Extinction rate of a population with infection, drift and gap filling

Each site of an infinite chain is empty (0) or holds a particle (1). Strings of adjacent sites change as follows:
1 → 0 at rate 1
10 → 11 and 01 → 11 at rate 0.5 each
01 → 10 at rate 0.5
101 → 111 at rate 0.25
Bound the gap α above the empty state: the supremum of the rates at which the mean particle number decays exponentially from every finite start.

Bounds are rounded outwards (lower ones down, upper ones up). The percentage width comes from the printed bounds.

Let [w] count the occurrences of a pattern w, with * for any site, and let a prime denote the expected rate of change. Empty sites can be eliminated, as in [10] = [1] − [11]. Then
[1]′ = −[11] + 0.25[1*1] − 0.25[111]
[11]′ = [1] − 3.5[11] + 2[1*1] − 1.5[111]
[1*1]′ = 1.5[11] − 3[1*1] − [111] + 1.5[1**1] − 0.75[1*11] + 0.25[11*1] − 0.5[1111]
[111]′ = [11] + 1.25[1*1] − 5.75[111] + 0.75[1*11] + 1.25[11*1] − 1.5[1111]

Lower bounds. These equations need not close. It is enough to find a combination F, at least a multiple of the particle number, with F′ ≤ −γF in every finite configuration; then α ≥ γ.
- F = [1] has F′ = −[11] + 0.25[1*1] − 0.25[111]. On the configurations 1, 11, 101, 111, 1001, 1011, 1101, 1111, −F′/F is 0, 0.50, −0.13, 0.67, 0, 0.25, 0.25, 0.75. In general −F′ + 0.25F = 1.25[11] + 0.25[001] ≥ 0, which does not show decay.
- F = 3[1] − [11] = 2[1] + [01] has F′ = −[1] + 0.5[11] − 1.25[1*1] + 0.75[111]. On the configurations 1, 11, 101, 111, 1001, 1011, 1101, 1111, −F′/F is 0.33, 0.30, 0.54, 0.36, 0.33, 0.47, 0.47, 0.39. In general −F′ − 0.3F = 0.1[010] + 1.25[101] + 0.4[111] ≥ 0, so α ≥ 0.3.
- F = 50[1] − 18[11] − 7[1*1] + 4[111] = 29[1] + 14[01] + 7[001] + 3[011] has F′ = −18[1] + 6.5[11] + 2.5[1*1] − 1.5[111] − 10.5[1**1] + 8.25[1*11] + 3.25[11*1] − 2.5[1111]. On the configurations 1, 11, 101, 111, 1001, 1011, 1101, 1111, −F′/F is 0.36, 0.36, 0.36, 0.36, 0.47, 0.38, 0.42, 0.37. In general −F′ − 0.35F = 0.35[1] + 0.1[01] + 0.05[0010] + 10.5[1001] + 2.2[1011] + 7.25[1101] + 1.5[1111] ≥ 0, so α ≥ 0.35.

Upper bounds. Ending the process once its particles span more than 3 sites only speeds the decay. The shapes 1, 11, 101, 111 then have the generator G = [[−2,1,0,0], [2,−3.5,0.5,1], [2,0.5,−5.25,1.25], [0,2,1,−4.5]]. The vector f = (20, 24, 16, 17) has −Gf = (16, 19, 10.75, 12.5) ≤ 0.800f, so α ≤ 0.800. Widths 2, 4, 6, 9, 12 with f optimized give 1.15, 0.611, 0.461, 0.397, 0.3808 (the last in 4 s).

An F with F′ ≥ −γF likewise gives α ≤ γ. Linear programs over the patterns up to each length, verified in integers, give:
length | α ≥ | α ≤ | seconds
1 | fails (≈ −0.25) | 1.00 | 0.2
2 | 0.313 | 0.603 | 0.2
3 | 0.360 | 0.487 | 0.2
4 | 0.3708 | 0.437 | 0.3
5 | 0.3739 | 0.411 | 0.4
6 | 0.3749 | 0.397 | 0.7
8 | 0.3754 | 0.3834 | 10

So 0.3754 ≤ α ≤ 0.3808, a width of 1.4% of the upper bound. Of the lengths tried, 2 is the first to prove exponential extinction.